Sturmian bounds for Be₂H₄¹¹⁺ as a piece of the body-centred cubic lattice

Nuclei 1–6, of charges 1, 4, 1, 1, 1, 4, are fixed at (0,1,0), (0,3,0), (1,0,1), (1,2,1), (2,1,0) and (3,2,1), in units of 0.6/√3. An electron in ℝ³, at distances r₁, …, r₆ from them, has H = −½Δ − 1/r₁ − 4/r₂ − 1/r₃ − 1/r₄ − 1/r₅ − 4/r₆ in atomic units. We enclose its ground energy E.

Bounds are rounded outwards (lower ones down, upper ones up), and the ratios Mv/v up for E's lower bound and down for its upper one. Gaps and percentages of −E come from the printed bounds.

The point group is C₁, and no two sites are equivalent. The table gives the distances Rᵢⱼ, the potential of the other charges Zⱼ, and ⟨H⟩ (rounded up) in each nucleus's own 1s orbital. Distances, overlaps and matrices are shown rounded, but used unrounded.
site | to 1 | to 2 | to 3 | to 4 | to 5 | to 6 | Σ Zⱼ/Rᵢⱼ | 1s energy
1 | 0 | 0.693 | 0.6 | 0.6 | 0.693 | 1.15 | 14.0 | −9.11
2 | 0.693 | 0 | 1.15 | 0.6 | 0.980 | 1.15 | 8.48 | −16.4
3 | 0.6 | 1.15 | 0 | 0.693 | 0.6 | 0.980 | 12.3 | −8.73
4 | 0.6 | 0.6 | 0.693 | 0 | 0.6 | 0.693 | 17.2 | −9.84
5 | 0.693 | 0.980 | 0.6 | 0.6 | 0 | 0.6 | 15.5 | −9.45
6 | 1.15 | 1.15 | 0.980 | 0.693 | 0.6 | 0 | 8.48 | −16.4
Site 2 gives E ≤ −16.4, and merging all 12 units of charge gives E ≥ −72.

In the inner product of −½Δ + k²/2, k/rᵢ = Σₙ Pᵢₙ/n, where Pᵢₙ projects on the n² Sturmians of shell n about site i (hydrogen orbitals, all with exponent k). So H ≥ −k²/2 exactly when K = Σ ZᵢPᵢₙ/n is at most k (Birman–Schwinger). Past shell N, replacing 1/n by 1/(N+1) raises K and gives a lower bound on E, while replacing it by 0 gives an upper bound. As Σₙ Pᵢₙ = 1, either leaves a finite matrix.

For N = 1, K ≤ 6 + ½Σ ZᵢPᵢ₁, and that sum's nonzero eigenvalues are those of Mᵢⱼ = S(Rᵢⱼ)Zⱼ, with the overlap S(R) = (1+kR)e^(−kR). For a positive v, the top one lies between the least and greatest (Mv)ᵢ/vᵢ (Collatz–Wielandt). At k = 8.1, S(0.6) = 0.045, S(0.693) = 0.024, S(0.980) = 0.0032 and S(1.15) = 0.00094. Here are M and a v:
M | 1 | 2 | 3 | 4 | 5 | 6 | v | Mv/v
1 | 1 | 0.097 | 0.045 | 0.045 | 0.024 | 0.004 | 1 | 1.216
2 | 0.024 | 4 | 0.001 | 0.045 | 0.003 | 0.004 | 1 | 4.078
3 | 0.045 | 0.004 | 1 | 0.024 | 0.045 | 0.013 | 1 | 1.132
4 | 0.045 | 0.182 | 0.024 | 1 | 0.045 | 0.097 | 1 | 1.394
5 | 0.024 | 0.013 | 0.045 | 0.045 | 1 | 0.182 | 1 | 1.310
6 | 0.001 | 0.004 | 0.003 | 0.024 | 0.045 | 4 | 1 | 4.078
So K ≤ 6 + 4.078/2 ≤ 8.1, and E ≥ −32.805.
For the upper bound, K ≥ Σ ZᵢPᵢ₁. At k = 4.4, S(0.6) = 0.260, S(0.693) = 0.192, S(0.980) = 0.071 and S(1.15) = 0.039. Here are M and a v:
M | 1 | 2 | 3 | 4 | 5 | 6 | v | Mv/v
1 | 1 | 0.768 | 0.260 | 0.260 | 0.192 | 0.154 | 5 | 4.659
2 | 0.192 | 4 | 0.039 | 0.260 | 0.071 | 0.154 | 15 | 4.415
3 | 0.260 | 0.154 | 1 | 0.192 | 0.260 | 0.285 | 3 | 4.812
4 | 0.260 | 1.039 | 0.192 | 1 | 0.260 | 0.768 | 9 | 4.422
5 | 0.192 | 0.285 | 0.260 | 0.260 | 1 | 1.039 | 7 | 4.419
6 | 0.039 | 0.154 | 0.071 | 0.192 | 0.260 | 4 | 15 | 4.417
So K reaches 4.415 ≥ 4.4, and E ≤ −9.68.

More shells, with k tuned, give these bounds in interval arithmetic.
N | functions | tail 12/(N+1) | lower | upper | gap/(−E) | time
1 | 6 | 6 | −32.1 | −9.7 | 128% | 20 ms
2 | 30 | 4 | −22.7 | −12.6 | 58% | 20 ms
3 | 84 | 3 | −19.5 | −15.3 | 24% | 30 ms
4 | 180 | 12/5 | −18.4 | −16.7 | 9.7% | 50 ms
6 | 546 | 12/7 | −17.90 | −17.33 | 3.2% | 0.3 s
8 | 1224 | 4/3 | −17.78 | −17.50 | 1.6% | 1.7 s
9 | 1710 | 6/5 | −17.75 | −17.55 | 1.1% | 5.8 s
From N = 6 to 9 the gap falls like N^−2.6. The upper bound passes site 2's −16.4 by N = 4. An uncertified Ritz calculation in 330 Gaussians gives −17.67.

A cut only misprices the weight beyond it. Here, uncertified, are the N = 9 trial state's weights ⟨Pᵢₙ⟩ in percent, the Gaussians' ⟨1/rᵢ⟩ = −∂E/∂Zᵢ, and the same derivative of the N = 2 lower bound.
site | n=1 | 2 | 3 | 4 | 5 | n>5 | ⟨1/rᵢ⟩ | at N=2
1 | 5.3 | 21.9 | 32.4 | 17.5 | 8.6 | 14.3 | 1.38 | 2.18
2 | 34.6 | 17.1 | 15.4 | 14.0 | 8.6 | 10.3 | 2.24 | 4.23
3 | 1.9 | 11.5 | 29.0 | 28.9 | 10.9 | 17.8 | 1.14 | 2.13
4 | 21.4 | 37.1 | 23.6 | 9.7 | 2.2 | 6.0 | 2.02 | 2.33
5 | 10.8 | 30.7 | 29.1 | 12.8 | 7.4 | 9.2 | 1.64 | 2.26
6 | 34.6 | 17.1 | 15.4 | 14.0 | 8.5 | 10.4 | 2.24 | 4.23
So ⟨−½Δ⟩ ≈ −17.67 + 1.38 + 4×2.24 + 1.14 + 2.02 + 1.64 + 4×2.24 ≈ 6.4. Cutting only some sites from 6 shells to 2 drops the lower bound from −17.90 to −19.85 for {6} (11% of −E), −19.84 for {2} (11%), −18.29 for {3} (2.2%), −18.21 for {1} (1.8%), −18.14 for {5} (1.4%) and −18.06 for {4} (0.91%).

Multiplying every length by t, at N = 6, with the nuclear repulsion U ≥ 63.48/t:
t | E | gap/(−E) | E + U at least
0.25 | [−40.647, −40.555] | 0.23% | 213
0.5 | [−27.67, −27.49] | 0.65% | 99.2
0.75 | [−21.42, −21.11] | 1.5% | 63.2
1 | [−17.90, −17.33] | 3.3% | 45.5
1.25 | [−15.84, −14.86] | 6.6% | 34.9
1.5 | [−14.7, −13.0] | 13% | 27.6
2 | [−13.7, −10.6] | 29% | 18.0
E rises with t (Lieb–Simon), so each row's lower bound holds out to the next, starting from −72 at t = 0. That keeps E + U above Be³⁺'s −8 for all t ≤ 2.